Which solvable potential comes closest to a potential that changes its power?

In the continuum in three dimensions, H = −∇² + V(r) (ħ = 1, mass ½), with V(r) = 4r√(1 + r). With n radial nodes, bound the levels (n = 0, ℓ = 0), (n = 0, ℓ = 1), (n = 1, ℓ = 0) and (n = 1, ℓ = 1) by pointwise comparison with solvable potentials. Errors, in brackets, are relative to the kinetic energy.

Bounds are rounded outwards (lower ones down, upper ones up). Errors and the gap come from the printed numbers.

Let U be V plus the centrifugal term. If U − W ≥ c everywhere, min–max puts each level above c plus W's level, and U − W ≤ c puts it below. Each c is proved in interval arithmetic, for rounded parameters. Only some of the forms tried are listed. On each side the last is the best, leaving aside any that barely improves on a simpler one. Errors are measured from the middle of the node count's interval.

For n = 0, ℓ = 0, U = 4r√(1 + r), and a validated node count gives 7.411 < E < 7.412, with a kinetic energy near 2.84.
- The Coulomb form, W = s(s − 1)/r² − b/r, has the level −b²/(2n + 2s)². With s = 1 and b = 2.94: W = −2.94/r and U − W ≥ 7.848, tightest at r ≈ 0.68. Adding −(2.94/2)² ≈ −2.161 gives E ≥ 5.68 (61%).
- The Pöschl–Teller form, W = α²s(s − 1)/sinh²(αr) − α²b(b + 1) sech²(αr), has the level −α²(b − s − 2n)² if b > s + 2n. With α = 0.55, s = 0.96 and b = 7.11: W = −0.011616/sinh²(0.55r) − 17.44278525 sech²(0.55r) and U − W ≥ 18.747, tightest at r ≈ 0.36 and 1.1. Adding −(0.55·6.15)² ≈ −11.441 gives E ≥ 7.30 (3.9%).
- From below, the search found no gain from moving s away from 1 in the Coulomb form.
- The oscillator form, W = s(s − 1)/r² + b²r², has the level b(4n + 2s + 1). With s = 1 and b = 1.97: W = 3.8809r² and U − W ≤ 1.822, tightest at r ≈ 0.87. Adding 1.97·3 ≈ 5.910 gives E ≤ 7.74 (12%).
- From above, the search found no gain from moving s away from 1 in the oscillator form.
The gap is 15%. This is how far the two best curves lie from U:
r | 0.21 | 0.45 | 0.78 | 1.2 | 1.7
probability inside r | 2% | 15% | 50% | 85% | 98%
Pöschl–Teller, below | 0.256 | 0.023 | 0.064 | 0.004 | 0.510
oscillator, above | 1.069 | 0.440 | 0.021 | 0.291 | 1.864

For n = 0, ℓ = 1, U = 4r√(1 + r) + 2/r², and a validated node count gives 11.1757 < E < 11.1758, with a kinetic energy near 4.35.
- Coulomb, with s = 2 and b = 7.77: W = 2/r² − 7.77/r and U − W ≥ 13.412, tightest at r ≈ 1.0. Adding −(7.77/4)² ≈ −3.773 gives E ≥ 9.63 (36%).
- Pöschl–Teller, with α = 0.36, s = 1.93 and b = 14.8: W = 0.23261904/sinh²(0.36r) − 30.305664 sech²(0.36r) and U − W ≥ 32.5901, tightest at r ≈ 1.6. Adding −(0.36·12.87)² ≈ −21.4665 gives E ≥ 11.123 (1.2%).
- Oscillator, with s = 2 and b = 1.78: W = 2/r² + 3.1684r² and U − W ≤ 2.558, tightest at r ≈ 1.2. Adding 1.78·5 ≈ 8.900 gives E ≤ 11.46 (6.5%).
- The trigonometric Rosen–Morse form, W = s(s − 1)α²/sin²(αr) − bα cot(αr), has the level −b²/(2n + 2s)² + α²(n + s)² inside a wall at π/α. With α = 1, s = 2.59 and b = 7.55: W = 4.1181/sin²(r) − 7.55 cot(r) and U − W ≤ 6.774, tightest at r ≈ 0.70 and 1.5. Adding 2.59² − (7.55/5.18)² ≈ 4.584 gives E ≤ 11.36 (4.2%).

For n = 1, ℓ = 0, U = 4r√(1 + r), and a validated node count gives 14.262 < E < 14.263, with a kinetic energy near 5.63.
- Pöschl–Teller, with α = 0.39, s = 0.97 and b = 13.4: W = −0.00442611/sinh²(0.39r) − 29.349216 sech²(0.39r) and U − W ≥ 30.638, tightest at r ≈ 0.28 and 1.8. Adding −(0.39·10.43)² ≈ −16.546 gives E ≥ 14.09 (3.1%).
- Trigonometric Rosen–Morse, with α = 1.1, s = 1.55 and b = 5.17: W = 1.031525/sin²(1.1r) − 5.687 cot(1.1r) and U − W ≤ 8.359, tightest at r ≈ 0.36 and 1.8. Adding 2.805² − (5.17/5.1)² ≈ 6.840 gives E ≤ 15.20 (17%).
- Oscillator, with s = 1 and b = 1.67: W = 2.7889r² and U − W ≤ 3.215, tightest at r ≈ 1.5. Adding 1.67·7 ≈ 11.690 gives E ≤ 14.91 (12%).

For n = 1, ℓ = 1, U = 4r√(1 + r) + 2/r², and a validated node count gives 17.5302 < E < 17.5303, with a kinetic energy near 6.97.
- Coulomb, with s = 2 and b = 13.7: W = 2/r² − 13.7/r and U − W ≥ 18.42, tightest at r ≈ 1.3. Adding −(13.7/6)² ≈ −5.214 gives E ≥ 13.20 (62%).
- Pöschl–Teller, with α = 0.3, s = 1.94 and b = 20.7: W = 0.164124/sinh²(0.3r) − 40.4271 sech²(0.3r) and U − W ≥ 42.7161, tightest at r ≈ 0.56 and 2.1. Adding −(0.3·16.76)² ≈ −25.2808 gives E ≥ 17.435 (1.4%).
- Oscillator, with s = 2 and b = 1.6: W = 2/r² + 2.56r² and U − W ≤ 3.776, tightest at r ≈ 1.7. Adding 1.6·9 ≈ 14.400 gives E ≤ 18.18 (9.3%).
- Trigonometric Rosen–Morse, with α = 0.84, s = 2.79 and b = 10.7: W = 3.52383696/sin²(0.84r) − 8.988 cot(0.84r) and U − W ≤ 9.827, tightest at r ≈ 0.64 and 2.1. Adding 3.1836² − (10.7/7.58)² ≈ 8.143 gives E ≤ 17.97 (6.3%).

By these comparisons, the step from (n = 0, ℓ = 1) up to (n = 1, ℓ = 0) is between 2.7 and 3.8, which proves their order.